Traces of powers of H for seven Pauli strings on four qubits

Each site has a spin ½ with Pauli matrices X, Y, Z, and a string is a product of these. From symmetries and four moments of the spectrum, bound the lowest eigenvalue E₀ of
  (a) H = −2X₁ − 3Z₁X₂ + 3X₁X₃ − 2Z₂Z₃ + Z₂Z₄ − 2X₃Z₄ − 2Y₃Z₄
  (b) H = 2X₁ − 3Z₁X₂ − X₁X₃ − 3Z₂Z₃ − 2Z₂Z₄ − X₃Z₄ − 3Y₃Z₄

Bounds are rounded outwards (lower ones down, upper ones up). Percentages come from the rounded numbers as printed.

(a) Let τ be the trace divided by 16, which picks out the constant term. Then τ(H) = 0 and τ(H²) = 4 + 9 + 9 + 4 + 1 + 4 + 4 = 35. The commuting pairs give
  2(−2X₁)(3X₁X₃) = −12X₃
  2(−2X₁)(−2Z₂Z₃) = 8X₁Z₂Z₃
  2(−2X₁)(Z₂Z₄) = −4X₁Z₂Z₄
  2(−2X₁)(−2X₃Z₄) = 8X₁X₃Z₄
  2(−2X₁)(−2Y₃Z₄) = 8X₁Y₃Z₄
  2(−3Z₁X₂)(−2X₃Z₄) = 12Z₁X₂X₃Z₄
  2(−3Z₁X₂)(−2Y₃Z₄) = 12Z₁X₂Y₃Z₄
  2(3X₁X₃)(Z₂Z₄) = 6X₁Z₂X₃Z₄
  2(3X₁X₃)(−2X₃Z₄) = −12X₁Z₄
  2(−2Z₂Z₃)(Z₂Z₄) = −4Z₃Z₄
  2(Z₂Z₄)(−2X₃Z₄) = −4Z₂X₃
  2(Z₂Z₄)(−2Y₃Z₄) = −4Z₂Y₃
so H² = 35 − 12X₃ + 8X₁Z₂Z₃ − 4X₁Z₂Z₄ + 8X₁X₃Z₄ + 8X₁Y₃Z₄ + 12Z₁X₂X₃Z₄ + 12Z₁X₂Y₃Z₄ + 6X₁Z₂X₃Z₄ − 12X₁Z₄ − 4Z₃Z₄ − 4Z₂X₃ − 4Z₂Y₃. Pairing equal strings, τ(H³) = 0 and τ(H⁴) = 35² + 12² + 8² + 4² + 8² + 8² + 12² + 12² + 6² + 12² + 4² + 4² + 4² = 2093.

By Samuelson's inequality, a value taken by a fraction w of a list is within √(variance·(1/w − 1)) of its mean. With w = 1/16, E₀ ≥ −√(35·15) = −5√21 ≥ −22.9129.

The same inequality holds for the spectrum of (H − 3/2)². For (H − a)², the mean is τ(H²) + a² and the variance is τ(H⁴) − τ(H²)² − 4aτ(H³) + 4a²τ(H²). Here the mean is 35 + 9/4 = 149/4 and the variance is 2093 − 1225 + 315 = 1183. So (E₀ − 3/2)² ≤ 149/4 + √(1183·15) = 149/4 + 13√105, and E₀ ≥ −11.5561.

The best mixed state proportional to (H − b)² has as its energy the lower root of τ(H²)x² − τ(H³)x − τ(H²)². From 35x² − 1225 = 0, E₀ ≤ −√35 ≤ −5.9160. To do better, take these blocks side by side (unnormalized, with Z = 1 on ↑):
  4|↑↑⟩ + |↑↓⟩ + 4|↓↑⟩ − |↓↓⟩ on sites 1 and 2, with ⟨X₁⟩ = ⟨Z₂⟩ = 15/17, ⟨Z₁X₂⟩ = 8/17
  3|↑↓⟩ + (−2 − i)|↓↓⟩ on sites 3 and 4, with ⟨X₃⟩ = −6/7, ⟨Z₃⟩ = 2/7, ⟨Z₄⟩ = −1, ⟨X₃Z₄⟩ = 6/7, ⟨Y₃Z₄⟩ = 3/7
A term's mean is the product of its parts' means in the blocks. This gives ⟨H⟩ = −2·(15/17) − 3·(8/17) + 3·(15/17)·(−6/7) − 2·(15/17)·(2/7) + (15/17)·(−1) − 2·(6/7) − 2·(3/7) = −1119/119 ≤ −9.4033.

Hence −11.5561 ≤ E₀ ≤ −9.4033, a gap of 23% of the trial energy's depth below the spectrum's mean (at 0). Numerically (uncertified) E₀ ≈ −9.4605, so the lower bound has 97% of the slack.

(b) Here τ(H²) = 4 + 9 + 1 + 9 + 4 + 1 + 9 = 37. The commuting pairs give
  2(2X₁)(−X₁X₃) = −4X₃
  2(2X₁)(−3Z₂Z₃) = −12X₁Z₂Z₃
  2(2X₁)(−2Z₂Z₄) = −8X₁Z₂Z₄
  2(2X₁)(−X₃Z₄) = −4X₁X₃Z₄
  2(2X₁)(−3Y₃Z₄) = −12X₁Y₃Z₄
  2(−3Z₁X₂)(−X₃Z₄) = 6Z₁X₂X₃Z₄
  2(−3Z₁X₂)(−3Y₃Z₄) = 18Z₁X₂Y₃Z₄
  2(−X₁X₃)(−2Z₂Z₄) = 4X₁Z₂X₃Z₄
  2(−X₁X₃)(−X₃Z₄) = 2X₁Z₄
  2(−3Z₂Z₃)(−2Z₂Z₄) = 12Z₃Z₄
  2(−2Z₂Z₄)(−X₃Z₄) = 4Z₂X₃
  2(−2Z₂Z₄)(−3Y₃Z₄) = 12Z₂Y₃
so H² = 37 − 4X₃ − 12X₁Z₂Z₃ − 8X₁Z₂Z₄ − 4X₁X₃Z₄ − 12X₁Y₃Z₄ + 6Z₁X₂X₃Z₄ + 18Z₁X₂Y₃Z₄ + 4X₁Z₂X₃Z₄ + 2X₁Z₄ + 12Z₃Z₄ + 4Z₂X₃ + 12Z₂Y₃. Pairing equal strings, τ(H³) = 0 and τ(H⁴) = 37² + 4² + 12² + 8² + 4² + 12² + 6² + 18² + 4² + 2² + 12² + 4² + 12² = 2437.

With w = 1/16, E₀ ≥ −√(37·15) = −√555 ≥ −23.5585.

The same inequality holds for the spectrum of (H − 3/2)². Here the mean is 37 + 9/4 = 157/4 and the variance is 2437 − 1369 + 333 = 1401. So (E₀ − 3/2)² ≤ 157/4 + √(1401·15) = 157/4 + 3√2335, and E₀ ≥ −12.0727.

From 37x² − 1369 = 0, E₀ ≤ −√37 ≤ −6.0827. To do better, take these blocks side by side:
  |↑↑⟩ + 4|↑↓⟩ + |↓↑⟩ − 4|↓↓⟩ on sites 1 and 2, with ⟨X₁⟩ = ⟨Z₂⟩ = −15/17, ⟨Z₁X₂⟩ = 8/17
  (2 − 3i)|↑↓⟩ − 7|↓↓⟩ on sites 3 and 4, with ⟨X₃⟩ = −14/31, ⟨Z₃⟩ = −18/31, ⟨Z₄⟩ = −1, ⟨X₃Z₄⟩ = 14/31, ⟨Y₃Z₄⟩ = 21/31
This gives ⟨H⟩ = 2·(−15/17) − 3·(8/17) − (−15/17)·(−14/31) − 3·(−15/17)·(−18/31) − 2·(−15/17)·(−1) − 14/31 − 3·(21/31) = −4933/527 ≤ −9.3605.

Hence −12.0727 ≤ E₀ ≤ −9.3605, a gap of 29% of the trial energy's depth below the spectrum's mean (at 0). Numerically E₀ ≈ −9.4400, so the lower bound has 97% of the slack.